A lower bound worked in full for nitrosoethylene (H₂CCHNO) with C1–C2 at 2.7 Å, (4e, 4o)

The model geometry is planar Cs, with these bond lengths in Å: C1–C2 1.33; C2–N 1.39; N–O 1.22; C1–H1 1.08; C1–H2 1.08; C2–H3 1.09. Angles: N–C2–C1 118°, O–N–C2 117°, H3–C2–C1 123°, H1–C1–C2 120°, H2–C1–C2 122°. Dihedrals: O–N–C2–C1 180°, N–C2–C1–H1 0°. From there C1–C2 is set to 2.7 Å, the pieces moving rigidly. H is the Coulomb Hamiltonian of 4 electrons in the 4 natural orbitals of a ¹A′ CASSCF/cc-pVDZ solution, with 13 inner orbitals (11 a′, 2 a″) kept full.

Orbitals (Cs labels; main atomic weights):
1 (a′): on N; N 2p 51%, N 2s 44%
2 (a′): σ(C1–C2); C1 2p 62%, C1 2s 22%
3 (a′): σ*(C1–C2); C2 2p 45%, C1 2p 10%, non-valence 28%
4 (a″): π*(C2–N, N–O); N 2p 50%, O 2p 17%, non-valence 18%

With E_pq = Σ_σ a†_pσ a_qσ, and leaving out the constant energy of the nuclei and inner orbitals, H = Σ h_pq E_pq + ½ Σ (pq|rs)(E_pq E_rs − δ_qr E_ps). The integrals below, rounded to whole millihartrees (mEh), define this finite model, whose lower bounds say nothing about the continuum. Those not related to them by permutation symmetry are zero.
h₁₁ = −1739, h₂₂ = −1374, h₃₃ = −1015, h₄₄ = −1015, h₁₂ = 12, h₁₃ = −27, h₂₃ = −76
(11|11) = 783, (22|22) = 532, (33|33) = 464, (44|44) = 633, (11|22) = 185, (11|33) = 233, (11|44) = 652, (22|33) = 456, (22|44) = 186, (33|44) = 243
(12|12) = 2, (13|13) = 3, (14|14) = 114, (23|23) = 138, (24|24) = 1, (34|34) = 4
(11|12) = −28, (11|13) = 25, (11|23) = −37, (12|13) = −2, (12|22) = 11, (12|23) = 5, (12|33) = 7, (12|44) = −21, (13|22) = 4, (13|23) = 4, (13|33) = 1, (13|44) = 17, (14|24) = −8, (14|34) = 10, (22|23) = 135, (23|33) = 61, (23|44) = −42, (24|34) = −2

Enclose its lowest singlet energy E by a trial state and a certificate short enough to check.

Energy bounds are rounded outwards (lower ones down, upper ones up), and floors on eigenvalues and the certificate's constant are rounded down. Gaps come from the printed energies.

The determinant Φ with occupations |2200⟩ has E₀ = 2h₁₁ + 2h₂₂ + (11|11) + (22|22) + 4(11|22) − 2(12|12) = −4175. These orthogonal functions have its spin:
E₃₂²Φ/2, with coupling to Φ (23|23) = 138, lies −2h₂₂ + 2h₃₃ − (22|22) + (33|33) − 4(11|22) + 4(11|33) + 2(12|12) − 2(13|13) = 840 above it
E₄₁²Φ/2, with coupling to Φ (14|14) = 114, lies −2h₁₁ + 2h₄₄ − (11|11) + (44|44) − 4(11|22) + 4(22|44) + 2(12|12) − 2(24|24) = 1304 above it
On Φ and these, H − E₀ has the lower triangle [0; 138, 840; 114, 0, 1304]. The coefficients 1, −0.16, −0.09 give E ≤ −4175 − 32.6136/1.0337 ≤ −4206.55. Full CI, which is numerically exact, gives E ≤ −4207.119, so the correlation energy E₀ − E is 32.119 mEh.

On 4 electrons, H is a sum over pairs of K = (h + h′)/3 + v, where h and h′ act on the pair's two electrons and v is their repulsion. A singlet has on average 3 singlet and 3 triplet pairs. Each costs at least K's lowest eigenvalue for its spin (the D condition). The normalized pair 11 has 2×(−1739)/3 + 783 = −376.3, and 12 has (−1739 − 1374)/3 + 185 ± 2. Here are K's blocks, as rounded lower triangles, each with a floor on its eigenvalues that was proved by exact elimination.
Singlet 11, 12, 13, 22, 23, 33, 44: [−376.3; −33.9, −850.7; 22.6, −64.3, −682.0; 2.0, 21.2, 7.1, −384.0; −2.8, 0, 15.0, 155.1, −202.3; 3.0, 5.7, −11.3, 138.0, 50.4, −212.7; 114.0, −11.3, 14.1, 1.0, −2.8, 4.0, −43.7] ≥ −874.8
Singlet 14, 24, 34: [−152.0; −25.0, −609.3; 18.0, −69.3, −429.7] ≥ −633.7
Triplet 12, 13, 23: [−854.7; −60.3, −688.0; 10.0, 7.0, −478.3] ≥ −874.6
Triplet 14, 24, 34: [−380.0; −9.0, −611.3; −2.0, −65.3, −437.7] ≥ −633.5
So E ≥ −3×874.8 − 3×874.6 = −5248.2, a gap of 3241% of the correlation energy.

Holes give the Q condition. The full shell has the Fock elements F₁₁ = −1739 + 783 + 2×185 − 2 + 2×233 − 3 + 2×652 − 114 = 1065, F₂₂ = −1374 + 532 + 2×185 − 2 + 2×456 − 138 + 2×186 − 1 = 671, F₃₃ = −1015 + 464 + 2×233 − 3 + 2×456 − 138 + 2×243 − 4 = 1168, F₄₄ = −1015 + 633 + 2×652 − 114 + 2×186 − 1 + 2×243 − 4 = 1661, F₁₂ = −29, F₁₃ = 26 and F₂₃ = −34, and the energy tr(h + F) = −578. Its 4 holes have −F for h and the same repulsion, and form 3 singlet and 3 triplet pairs.
Singlet 11, 12, 13, 22, 23, 33, 44: [73.0; −25.9, −391.7; 23.1, −27.7, −508.3; 2.0, 29.2, 7.1, 84.7; −2.8, 0.3, 20.7, 206.9, −19.0; 3.0, 5.7, −10.8, 138.0, 102.3, −314.7; 114.0, −11.3, 14.1, 1.0, −2.8, 4.0, −474.3] ≥ −520.3
Singlet 14, 24, 34: [−142.7; −19.3, −590.3; 18.3, −32.7, −696.0] ≥ −705.6
Triplet 12, 13, 23: [−395.7; −23.7, −514.3; 9.7, 12.7, −295.0] ≥ −519.8
Triplet 14, 24, 34: [−370.7; −3.3, −592.3; −1.7, −28.7, −704.0] ≥ −711.0
So E ≥ −578 − 3×705.6 − 3×711.0 = −4827.8, a gap of 1932%.

Subtracting squares first does better. Let γ_pq = ⟨E_pq⟩ and Γ_pq,rs = Σ_στ ⟨a†_pσ a†_qτ a_sτ a_rσ⟩ = Γ_qp,sr = Γ_rs,pq in a real state, so that ⟨H⟩ = Σ h_pq γ_pq + ½ Σ (pr|qs) Γ_pq,rs. ‖B‖² is ⟨B†B⟩ summed over any spin components, P†_pq = a†_p↑a†_q↓ + a†_q↑a†_p↓ (one term if p = q), and σ_pq = a†_p σ a_q with Pauli's matrices.
s₁ = ‖P†₁₁ + 0.09P†₄₄‖² = 1.0081 − γ₁₁ − 0.0081γ₄₄ + 0.5Γ₁₁,₁₁ + 0.00405Γ₄₄,₄₄ + 0.09Γ₁₁,₄₄
s₂ = ‖P†₂₂ + 0.29P†₂₃ + 0.16P†₃₃‖² = 1.1938 − 1.0841γ₂₂ − 0.1097γ₃₃ − 0.6728γ₂₃ + 0.5Γ₂₂,₂₂ + 0.0841Γ₂₃,₂₃ + 0.0841Γ₂₃,₃₂ + 0.0128Γ₃₃,₃₃ + 0.58Γ₂₂,₂₃ + 0.16Γ₂₂,₃₃ + 0.0928Γ₂₃,₃₃
s₃ = ‖σ₁₁ + 0.24σ₁₂‖² = 3γ₁₁ + 0.1728γ₂₂ + 1.44γ₁₂ − 3Γ₁₁,₁₁ − 0.1152Γ₁₂,₁₂ − 0.0576Γ₁₂,₂₁ − 1.44Γ₁₁,₁₂
s₄ = ‖σ₂₂ − 0.02σ₁₂‖² = 3.0012γ₂₂ − 0.0008Γ₁₂,₁₂ − 0.0004Γ₁₂,₂₁ − 3Γ₂₂,₂₂ + 0.12Γ₁₂,₂₂
s₅ = ‖σ₁₁ − 0.52σ₁₃‖² = 3γ₁₁ + 0.8112γ₃₃ − 3.12γ₁₃ − 3Γ₁₁,₁₁ − 0.5408Γ₁₃,₁₃ − 0.2704Γ₁₃,₃₁ + 3.12Γ₁₁,₁₃
s₆ = ‖P†₂₂ + 0.16P†₃₃ + 0.06P†₁₃‖² = 1.0328 − 0.0036γ₁₁ − γ₂₂ − 0.0292γ₃₃ − 0.0192γ₁₃ + 0.0036Γ₁₃,₁₃ + 0.0036Γ₁₃,₃₁ + 0.5Γ₂₂,₂₂ + 0.0128Γ₃₃,₃₃ + 0.12Γ₁₃,₂₂ + 0.0192Γ₁₃,₃₃ + 0.16Γ₂₂,₃₃
s₇ = ‖P†₁₁ + 0.56P†₂₂‖² = 1.3136 − γ₁₁ − 0.3136γ₂₂ + 0.5Γ₁₁,₁₁ + 0.1568Γ₂₂,₂₂ + 0.56Γ₁₁,₂₂
s₈ = ‖E₁₃ − 0.6E₁₂‖² = 0.36γ₂₂ + γ₃₃ − 1.2γ₂₃ + 0.36Γ₁₂,₂₁ + Γ₁₃,₃₁ − 1.2Γ₁₂,₃₁
s₉ = ‖E₁₂ + 0.6E₁₃‖² = γ₂₂ + 0.36γ₃₃ + 1.2γ₂₃ + Γ₁₂,₂₁ + 0.36Γ₁₃,₃₁ + 1.2Γ₁₂,₃₁

In ⟨H⟩ − 892.9s₁ − 549s₂ − 48.2s₃ − 38.2s₄ − 14.6s₅ − 85s₆ − 3s₇ − 5s₈ − 2s₉, these coefficients change:
constant: −1.0081×892.9 − 1.1938×549 − 1.0328×85 − 1.3136×3 ≥ −1647.26
γ₁₁: −1739 + 892.9 − 3×48.2 − 3×14.6 + 0.0036×85 + 3 ≈ −1031.19
γ₂₂: −1374 + 1.0841×549 − 0.1728×48.2 − 3.0012×38.2 + 85 + 0.3136×3 − 0.36×5 − 2 ≈ −819.66
γ₃₃: −1015 + 0.1097×549 − 0.8112×14.6 + 0.0292×85 − 5 − 0.36×2 ≈ −969.86
γ₄₄: −1015 + 0.0081×892.9 ≈ −1007.77
γ₁₂: 24 − 1.44×48.2 ≈ −45.41
γ₁₃: −54 + 3.12×14.6 + 0.0192×85 ≈ −6.82
γ₂₃: −152 + 0.6728×549 + 1.2×5 − 1.2×2 ≈ 220.97
Γ₁₁,₁₁: 391.5 − 0.5×892.9 + 3×48.2 + 3×14.6 − 0.5×3 = 131.95
Γ₁₂,₁₂: 185 + 0.1152×48.2 + 0.0008×38.2 ≈ 190.58
Γ₁₂,₂₁: 2 + 0.0576×48.2 + 0.0004×38.2 − 0.36×5 − 2 ≈ 0.99
Γ₁₃,₁₃: 233 + 0.5408×14.6 − 0.0036×85 ≈ 240.59
Γ₁₃,₃₁: 3 + 0.2704×14.6 − 0.0036×85 − 5 − 0.36×2 ≈ 0.92
Γ₂₂,₂₂: 266 − 0.5×549 + 3×38.2 − 0.5×85 − 0.1568×3 ≈ 63.13
Γ₂₃,₂₃: 456 − 0.0841×549 ≈ 409.83
Γ₂₃,₃₂: 138 − 0.0841×549 ≈ 91.83
Γ₃₃,₃₃: 232 − 0.0128×549 − 0.0128×85 ≈ 223.88
Γ₄₄,₄₄: 316.5 − 0.00405×892.9 ≈ 312.88
Γ₁₁,₁₂: −56 + 1.44×48.2 ≈ 13.41
Γ₁₁,₁₃: 50 − 3.12×14.6 ≈ 4.45
Γ₁₁,₂₂: 2 − 0.56×3 = 0.32
Γ₁₁,₄₄: 114 − 0.09×892.9 ≈ 33.64
Γ₁₂,₂₂: 22 − 0.12×38.2 ≈ 17.42
Γ₁₂,₃₁: −4 + 1.2×5 − 1.2×2 = −0.4
Γ₁₃,₂₂: 10 − 0.12×85 = −0.2
Γ₁₃,₃₃: 2 − 0.0192×85 ≈ 0.37
Γ₂₂,₂₃: 270 − 0.58×549 = −48.42
Γ₂₂,₃₃: 138 − 0.16×549 − 0.16×85 = 36.56
Γ₂₃,₃₃: 122 − 0.0928×549 ≈ 71.05
Sharing each, unrounded, among its equal moments gives new integrals, and a new K.
Singlet 11, 12, 13, 22, 23, 33, 44: [−423.56; −1.22, −425.38; 1.54, −0.37, −425.51; 0.32, 1.61, −0.14, −420.18; −2.83, 7.86, 3.43, 17.84, −94.85; 3.00, 5.66, −1.35, 36.56, 102.32, −198.80; 33.64, −11.31, 14.14, 1.00, −2.83, 4.00, −46.08] ≥ −426.85
Singlet 14, 24, 34: [86.35; −36.57, −422.14; 25.86, −7.17, −412.21] ≥ −426.88
Triplet 12, 13, 23: [−427.36; 0.03, −427.35; 2.14, −4.57, −278.51] ≥ −427.55
Triplet 14, 24, 34: [−141.65; −20.57, −424.14; 5.86, −3.17, −420.21] ≥ −426.80
So E ≥ −1647.26 − 3×426.88 − 3×427.55 = −4210.55, a gap of 11%, and with the short trial state −4210.55 ≤ E ≤ −4206.55.

What each square buys, with the weights optimized afresh each time:
square | E ≥ with those up to it | E ≥ with all but it
s₁ | −4594 | −4522
s₂ | −4335.4 | −4416
s₃ | −4289.6 | −4297.3
s₄ | −4259.5 | −4278.4
s₅ | −4220.0 | −4254.9
s₆ | −4214.4 | −4217.9
s₇ | −4212.5 | −4211.9
s₈ | −4210.3 | −4212.5
s₉ | −4209.8 | −4210.3

A semidefinite program over all squares of aa, a†a† and a†a (DQG) certifies −4207.135 (a gap of 0.050%, in 0.04 s). Adding T1 and T2′, the sums of two squares of cubic operators whose three-electron terms cancel, gives −4207.120 (exact but for rounding).